From DQG towards DQG+T1+T2, one inequality at a time: cyclopropenethione (C₃H₂S) with C1–S at 2.8 Å, (8e, 7o)

The model geometry is planar C2v, with these bond lengths in Å: C1–S 1.62; C1–C2, C1–C3 1.43; C2–C3 1.33; C2–H1, C3–H2 1.09. Angle: H1–C2–C1 151°. From there C1–S is set to 2.8 Å, the pieces moving rigidly. H is the Coulomb Hamiltonian of 8 electrons in the 7 natural orbitals of a ¹A₁ CASSCF/cc-pVDZ solution, with 14 inner orbitals (8 a₁, 1 b₁, 5 b₂) kept full. This finite model is defined by its integrals in double precision, and its lower bounds say nothing about the continuum.

Orbitals (C2v labels; main atomic weights):
1 (a₁): S 3s
2 (a₁): σ(C1–S); C1 2s 49%, C1 2p 37%
3 (b₁): π(C–C); C2/C3 2p 72%, C1 2p 17%
4 (b₁): S 3pπ
5 (a₁): S 3p
6 (b₁): π*(C1–C2, C1–C3); C1 2p 76%, C2/C3 2p 19%
7 (a₂): π*(C2–C3); C2/C3 2p 99%

The determinant Φ with occupations |2222000⟩ lies at −512.0745 hartree. E is H's lowest singlet eigenvalue, in millihartree (mEh) from there, and −E will be called the correlation energy. Starting from the DQG lower bound, how much does each short violated inequality of type T1 or T2 buy?

Energy bounds are rounded outwards (lower ones down, upper ones up). The gaps and percentages that follow come from the printed numbers.

⟨H⟩ is linear in the one- and two-electron density matrices (the moments), so its minimum under conditions that every state obeys is a lower bound, here certified in interval arithmetic. The minimizing moments are called the optimum. With annihilators a, occupations n = a†a and their total N, ⟨B†B⟩ ≥ 0 for any linear combination B of monomials aa (D), a†a† (Q) or a†a (G). For aaa (T1) or a†aa (T2), the three-electron terms cancel in ⟨B†B + BB†⟩ ≥ 0. The moments are spin-invariant, and obey the sum rules ⟨X(N − 8)⟩ = ⟨XS_z⟩ = 0 for X = 1 or a†a.

Full CI (149 ¹A₁ functions) gives a state Ψ with the leading weights |2222000⟩ 0.919, |2220200⟩ 0.020, |2202002⟩ 0.016, |2022020⟩ 0.013, |2121110⟩ 0.0093, |0222200⟩ 0.0050 and occupations 1.988, 1.953, 1.952, 1.941, 0.079, 0.047, 0.040. Ψ proves E ≤ −50.7860 and is numerically exact, so a lower bound's gap to that is its own slack. DQG gives E ≥ −64.50, a gap of 27% of the correlation energy, and DQG+T1+T2 gives E ≥ −50.9737 (0.37%, in 0.7 s). Each step below finds a few monomials that expose a violation in the last optimum, imposes the condition on all their combinations (a small block of its matrix), and minimizes again. Progress is given as a share of the way from DQG to DQG+T1+T2. Moments are uncertified, and those of the DQG optimum include the occupations 1.988, 1.918, 1.932, 1.899, 0.130, 0.072, 0.060.

Step 1. The optimum violates T1 on orbitals 3 [π(C–C)], 4 [S 3pπ] and 7 [π*(C2–C3)]. For B = a₇↑a₄↑a₃↑ (braces are anticommutators), {B†, B} = n₃↑n₄↑n₇↑ + (1−n₃↑)(1−n₄↑)(1−n₇↑) = 1 − n₃↑ − n₄↑ − n₇↑ + n₃↑n₄↑ + n₃↑n₇↑ + n₄↑n₇↑ has the rounded mean 0.000 in Ψ, but −0.008 in that optimum. Then E ≥ −64.22, up by 0.28, and 2.1% of the way.

Step 2. The optimum violates T2 on orbitals 4 [S 3pπ] and 6 [π*(C1–C2, C1–C3)]. For B = a†₆↓a₆↑a₄↑, {B†, B} = n₄↑n₆↑(1−n₆↓) + (1−n₄↑)(1−n₆↑)n₆↓ = n₆↓ + n₄↑n₆↑ − n₄↑n₆↓ − n₆↑n₆↓ has the mean 0.001 in Ψ, but −0.007 in that optimum. Then E ≥ −63.81, up by 0.41, and 5.1% of the way.

Step 3. The optimum violates T2 on orbitals 2 [σ(C1–S)], 5 [S 3p] and 6 [π*(C1–C2, C1–C3)]. Take B₁ = a†₂↓a₆↑a₅↑ and B₂ = a†₅↓a₆↑a₂↑.
rounded mean of | Ψ | after step 2
{B₁†, B₁} = (1−n₂↓)n₅↑n₆↑ + n₂↓(1−n₅↑)(1−n₆↑) = n₂↓ − n₂↓n₅↑ − n₂↓n₆↑ + n₅↑n₆↑ | 0.939 | 0.944
{B₂†, B₂} = n₂↑(1−n₅↓)n₆↑ + (1−n₂↑)n₅↓(1−n₆↑) | 0.006 | 0.004
{B₁†, B₂} = −[n₆↑ + (1−n₆↑)]a†₅↑a†₅↓a₂↓a₂↑ = −a†₅↑a†₅↓a₂↓a₂↑ | 0.050 | 0.105
In the last column the cross term's size exceeds the Cauchy–Schwarz limit √(0.944×0.004) = 0.061. For B = B₁ − 6B₂, ⟨B†B + BB†⟩ = 0.944 + 36×0.004 − 12×0.105 = −0.172, against 0.555 in Ψ. Then E ≥ −63.45, up by 0.36, and 7.8% of the way.

Step 4. The optimum violates T2 on orbitals 2 [σ(C1–S)], 3 [π(C–C)] and 7 [π*(C2–C3)]. Take B₁ = a†₇↓a₃↑a₂↓, B₂ = a†₃↓a₇↑a₂↓ and B₃ = a†₂↑a₇↑a₃↑.
rounded mean of | Ψ | after step 3
{B₁†, B₁} = n₂↓n₃↑(1−n₇↓) + (1−n₂↓)(1−n₃↑)n₇↓ = n₇↓ + n₂↓n₃↑ − n₂↓n₇↓ − n₃↑n₇↓ | 0.953 | 0.959
{B₂†, B₂} = n₂↓(1−n₃↓)n₇↑ + (1−n₂↓)n₃↓(1−n₇↑) | 0.040 | 0.025
{B₃†, B₃} = (1−n₂↑)n₃↑n₇↑ + n₂↑(1−n₃↑)(1−n₇↑) | 0.005 | 0.002
{B₁†, B₂} = −[n₂↓ + (1−n₂↓)]a†₃↑a†₃↓a₇↓a₇↑ = −a†₃↑a†₃↓a₇↓a₇↑ | 0.129 | 0.144
{B₁†, B₃} = −[n₃↑ + (1−n₃↑)]a†₂↑a†₂↓a₇↓a₇↑ = −a†₂↑a†₂↓a₇↓a₇↑ | −0.004 | −0.012
{B₂†, B₃} = [n₇↑ + (1−n₇↑)]a†₂↑a†₂↓a₃↓a₃↑ = a†₂↑a†₂↓a₃↓a₃↑ | 0.005 | 0.010
For B = B₁ − 5B₂ + 5B₃, the last column gives ⟨B†B + BB†⟩ = 0.959 + 25×0.025 + 25×0.002 − 10×0.144 − 10×0.012 − 50×0.010 = −0.426, against 0.498 in Ψ. Then E ≥ −63.04, up by 0.41, and 11% of the way.

Step 5. The optimum violates T2 on orbitals 3 [π(C–C)], 4 [S 3pπ] and 6 [π*(C1–C2, C1–C3)]. Take B₁ = a†₃↓a₆↑a₄↑ and B₂ = a†₃↓a₆↑a₃↑.
rounded mean of | Ψ | after step 4
{B₁†, B₁} = (1−n₃↓)n₄↑n₆↑ + n₃↓(1−n₄↑)(1−n₆↑) = n₃↓ − n₃↓n₄↑ − n₃↓n₆↑ + n₄↑n₆↑ | 0.022 | 0.023
{B₂†, B₂} = n₃↑(1−n₃↓)n₆↑ + (1−n₃↑)n₃↓(1−n₆↑) | 0.004 | 0.005
{B₁†, B₂} = [(1−n₃↓)n₆↑ − n₃↓(1−n₆↑)]a†₄↑a₃↑ = −(n₃↓ − n₆↑)a†₄↑a₃↑ | 0.007 | 0.017
In the last column the cross term's size exceeds the Cauchy–Schwarz limit √(0.023×0.005) = 0.011. For B = B₁ − 2B₂, ⟨B†B + BB†⟩ = 0.023 + 4×0.005 − 4×0.017 = −0.025, against 0.010 in Ψ. Then E ≥ −62.89, up by 0.15, and 12% of the way.

Step 6. The optimum violates T2 on orbitals 2 [σ(C1–S)], 4 [S 3pπ] and 6 [π*(C1–C2, C1–C3)]. Take B₁ = a†₂↓a₆↑a₄↑ and B₂ = a†₄↓a₆↑a₂↑.
rounded mean of | Ψ | after step 5
{B₁†, B₁} = (1−n₂↓)n₄↑n₆↑ + n₂↓(1−n₄↑)(1−n₆↑) = n₂↓ − n₂↓n₄↑ − n₂↓n₆↑ + n₄↑n₆↑ | 0.038 | 0.032
{B₂†, B₂} = n₂↑(1−n₄↓)n₆↑ + (1−n₂↑)n₄↓(1−n₆↑) | 0.004 | 0.003
{B₁†, B₂} = −[n₆↑ + (1−n₆↑)]a†₄↑a†₄↓a₂↓a₂↑ = −a†₄↑a†₄↓a₂↓a₂↑ | −0.008 | −0.016
In the last column the cross term's size exceeds the Cauchy–Schwarz limit √(0.032×0.003) = 0.010. For B = B₁ + 2B₂, ⟨B†B + BB†⟩ = 0.032 + 4×0.003 − 4×0.016 = −0.020, against 0.022 in Ψ. Then E ≥ −62.72, up by 0.17, and 13% of the way.

Step 7. The optimum violates T1 on orbitals 2 [σ(C1–S)], 3 [π(C–C)], 6 [π*(C1–C2, C1–C3)] and 7 [π*(C2–C3)]. Take B₁ = a₃↑a₂↓a₂↑, B₂ = a₆↓a₆↑a₃↑ and B₃ = a₇↓a₇↑a₃↑.
rounded mean of | Ψ | after step 6
{B₁†, B₁} = n₂↑n₂↓n₃↑ + (1−n₂↑)(1−n₂↓)(1−n₃↑) = 1 − n₂↑ − n₂↓ − n₃↑ + n₂↑n₂↓ + n₂↑n₃↑ + n₂↓n₃↑ | 0.948 | 0.953
{B₂†, B₂} = n₃↑n₆↑n₆↓ + (1−n₃↑)(1−n₆↑)(1−n₆↓) | 0.035 | 0.019
{B₃†, B₃} = n₃↑n₇↑n₇↓ + (1−n₃↑)(1−n₇↑)(1−n₇↓) | 0.007 | 0.008
{B₁†, B₂} = [n₃↑ + (1−n₃↑)]a†₂↑a†₂↓a₆↓a₆↑ = a†₂↑a†₂↓a₆↓a₆↑ | −0.117 | −0.137
{B₁†, B₃} = [n₃↑ + (1−n₃↑)]a†₂↑a†₂↓a₇↓a₇↑ = a†₂↑a†₂↓a₇↓a₇↑ | 0.004 | 0.009
{B₂†, B₃} = [n₃↑ + (1−n₃↑)]a†₆↑a†₆↓a₇↓a₇↑ = a†₆↑a†₆↓a₇↓a₇↑ | 0.007 | 0.010
For B = B₁ + 5B₂ − 3B₃, the last column gives ⟨B†B + BB†⟩ = 0.953 + 25×0.019 + 9×0.008 − 10×0.137 − 6×0.009 − 30×0.010 = −0.224, against 0.482 in Ψ. Then E ≥ −62.46, up by 0.26, and 15% of the way.

Step 8. The optimum violates T1 on orbitals 3 [π(C–C)], 4 [S 3pπ], 6 [π*(C1–C2, C1–C3)] and 7 [π*(C2–C3)]. Take B₁ = a₇↓a₆↑a₄↑ and B₂ = a₇↓a₆↑a₃↑.
rounded mean of | Ψ | after step 7
{B₁†, B₁} = n₄↑n₆↑n₇↓ + (1−n₄↑)(1−n₆↑)(1−n₇↓) = 1 − n₄↑ − n₆↑ − n₇↓ + n₄↑n₆↑ + n₄↑n₇↓ + n₆↑n₇↓ | 0.022 | 0.035
{B₂†, B₂} = n₃↑n₆↑n₇↓ + (1−n₃↑)(1−n₆↑)(1−n₇↓) | 0.003 | 0.004
{B₁†, B₂} = [n₆↑n₇↓ − (1−n₆↑)(1−n₇↓)]a†₄↑a₃↑ = −(1 − n₆↑ − n₇↓)a†₄↑a₃↑ | 0.007 | 0.018
In the last column the cross term's size exceeds the Cauchy–Schwarz limit √(0.035×0.004) = 0.012. For B = B₁ − 2B₂, ⟨B†B + BB†⟩ = 0.035 + 4×0.004 − 4×0.018 = −0.021, against 0.006 in Ψ. Then E ≥ −61.91, up by 0.55, and 19% of the way.

Some later steps, taken in the same way:
step | type | the block's lowest eigenvalue | E ≥ | of the way | gap over −E
10 | T2 | −0.0053 | −61.68 | 21% | 21%
15 | T2 | −0.0046 | −61.25 | 24% | 21%
20 | T2 | −0.0023 | −60.81 | 27% | 20%
30 | T1 | −0.0020 | −59.86 | 34% | 18%
40 | T2 | −0.0021 | −59.12 | 40% | 16%

At step 10, withdrawing the block of step 1, 2, 3, 4, 5, 6, 7 or 8 would cost 0.03, 0.03, 0.37, 0.11, 0.01, 0.19, 0.40 or 0.69 mEh. After step 40, the whole matrices still have an eigenvalue of −0.015 in T1 and −0.021 in T2.